4 to 22 fermions held together by a Gaussian well in two dimensions

N identical fermions move in the two-dimensional continuum at zero total momentum, with H = Σpᵢ²/2m + Σv(rᵢⱼ) over all pairs and v(r) = −4 exp(−r²). Units are ħ = m = 1. They have three spin states. Bound the bottom E of the spectrum when these hold 2 + 1 + 1, 3 + 3 + 2, 6 + 3 + 2 or 15 + 4 + 3 particles.

Bounds are rounded outwards (lower ones down, upper ones up), with each boson energy in the summary rounded up. Gaps come from the printed numbers.

Pairs. At zero total momentum H is the sum over pairs of ap² + v with a = 2/N (Hall–Post), so an even pair is above that operator's lowest even level, and an odd pair above its lowest odd one (0 if there is none). Even pairs outnumber odd ones by at most Σ(column − row) over the Young diagram whose columns are the spin populations.
Stars. H is also half the sum, over each choice of a central particle, of the others moving independently around it in ap² + v with a = 1/(N − 1) (Lévy-Leblond). They must fill its levels by Pauli's rule. Let Fₙ be the sum of the lowest n states; labels such as 1p count the levels within a partial wave. A spin state with n particles then contributes [(N − n)Fₙ + nFₙ₋₁]/2.
Upper bounds come from determinants of oscillator orbitals, the lowest being exp(−r²/2s), filled in the order x, y, xx, xy, …. With Q quanta, their internal kinetic energy is (Q + (N − 1))/2s, and their potential energy is a sum of Talmi integrals Iₖ, the means of v in the densities r²ᵏ exp(−r²/2s). As v is concave in r², any tangent α + λr² lies above it, and that solvable problem bounds E from the same side (envelope theory).

N = 2 + 1 + 1. At a = 1/2 the even and odd levels are at least −1.694 and −0.108. The diagram gives 2, so at least 2 of the 6 pairs are odd, and E ≥ 4 × (−1.694) + 2 × (−0.108) ≥ −7.00. At a = 1/3 the lowest states are at or above −2.037 (1s) and −0.506 (1p ×2), so E ≥ F₂ + 4 F₁ = 1 × (−2.543) + 4 × (−2.037) ≥ −10.70. The determinant has Q = 1 and ⟨H⟩ = 2/s + 4I₀ + 2I₁. At s = 0.326, I₀, I₁, … ≈ −2.4213, −1.4657, so ⟨H⟩ ≈ 6.135 − 12.617 and E ≤ −6.48. The tangent at r = 0.809 has α ≈ −3.439 and λ ≈ 2.079, so E ≤ 6α + 4√(8λ) ≤ −4.32.

N = 3 + 3 + 2. At a = 1/4 the even and odd levels are at least −2.259 and −0.826. The diagram gives 0, so at least 14 of the 28 pairs are odd, and E ≥ 14 × (−2.259) + 14 × (−0.826) ≥ −43.19. At a = 1/7 the lowest states are at or above −2.635 (1s) and −1.435 (1p ×2), so E ≥ 5 F₃ + 6 F₂ + F₁ = 5 × (−5.505) + 6 × (−4.070) + 1 × (−2.635) ≥ −54.58. The determinant has Q = 5 and ⟨H⟩ = 6/s + 12I₀ + 12I₁ + 4I₂. At s = 0.207, I₀, I₁, … ≈ −2.8289, −2.0006, −1.4149, so ⟨H⟩ ≈ 28.99 − 63.61 and E ≤ −34.62. The tangent at r = 0.756 has α ≈ −3.5495 and λ ≈ 2.2586, so E ≤ 28α + 12√(16λ) ≤ −27.24.

N = 6 + 3 + 2. At a = 2/11 the even and odd levels are at least −2.482 and −1.179. The diagram gives −12, so on average at least 33.5 of the 55 pairs are odd, and E ≥ 21.5 × (−2.482) + 33.5 × (−1.179) ≥ −92.9. At a = 1/10 the lowest states are at or above −2.838 (1s), −1.787 (1p ×2), −0.971 (2s) and −0.866 (1d ×2), so E ≥ 2.5 F₆ + 3 F₅ + 4 F₃ + 6 F₂ + F₁ = 2.5 × (−9.115) + 3 × (−8.249) + 4 × (−6.412) + 6 × (−4.625) + 1 × (−2.838) ≥ −103.8. The determinant has Q = 11 and ⟨H⟩ = 10.5/s + 17I₀ + 29I₁ − (9/2)I₂ + (27/2)I₃. At s = 0.182, I₀, I₁, … ≈ −2.933, −2.150, −1.576, −1.156, so ⟨H⟩ ≈ 57.7 − 120.7 and E ≤ −63.0. The tangent at r = 0.779 has α ≈ −3.503 and λ ≈ 2.180, so E ≤ 55α + 21√(22λ) ≤ −47.2.

N = 15 + 4 + 3. At a = 1/11 the even and odd levels are at least −2.887 and −1.875. The diagram gives −104, so on average at least 167.5 of the 231 pairs are odd, and E ≥ 63.5 × (−2.887) + 167.5 × (−1.875) ≥ −497.4. At a = 1/21 the lowest states are at or above −3.176 (1s), −2.403 (1p ×2), −1.735 (2s), −1.685 (1d ×2), −1.130 (2p ×2), −1.029 (1f ×2), −0.647 (3s), −0.597 (2d ×2) and −0.443 (1g ×2), so E ≥ 3.5 F₁₅ + 7.5 F₁₄ + 9 F₄ + 11.5 F₃ + 1.5 F₂ = 3.5 × (−20.132) + 7.5 × (−19.689) + 9 × (−9.717) + 11.5 × (−7.982) + 1.5 × (−5.579) ≥ −405.8. The determinant has Q = 46 and ⟨H⟩ = 33.5/s + ⟨V⟩. At s = 0.138, ⟨H⟩ ≈ 242.8 − 475.5 and E ≤ −232.7. The tangent at r = 0.821 has α ≈ −3.413 and λ ≈ 2.039, so E ≤ 231α + 67√(44λ) ≤ −153.7.

Summary. The first bound puts every pair in the even level. The gap is between the best lower bound and the upper one, relative to the size of the lower bound.
N | no Pauli rule | parity | stars | upper bound | gap
2 + 1 + 1 | −10.17 | −7.00 | −10.70 | −6.48 | 7.4% (parity)
3 + 3 + 2 | −63.26 | −43.19 | −54.58 | −34.62 | 20% (parity)
6 + 3 + 2 | −136.6 | −92.9 | −103.8 | −63.0 | 32% (parity)
15 + 4 + 3 | −666.9 | −497.4 | −405.8 | −232.7 | 43% (stars)
Subtracting the energy of a Gaussian state of as many bosons proves that antisymmetry costs at least −7.00 + 10.02 = 3.02 for N = 4, −43.19 + 62.99 = 19.80 for N = 8, −92.9 + 136.1 = 43.2 for N = 11 and −405.8 + 666.4 = 260.6 for N = 22.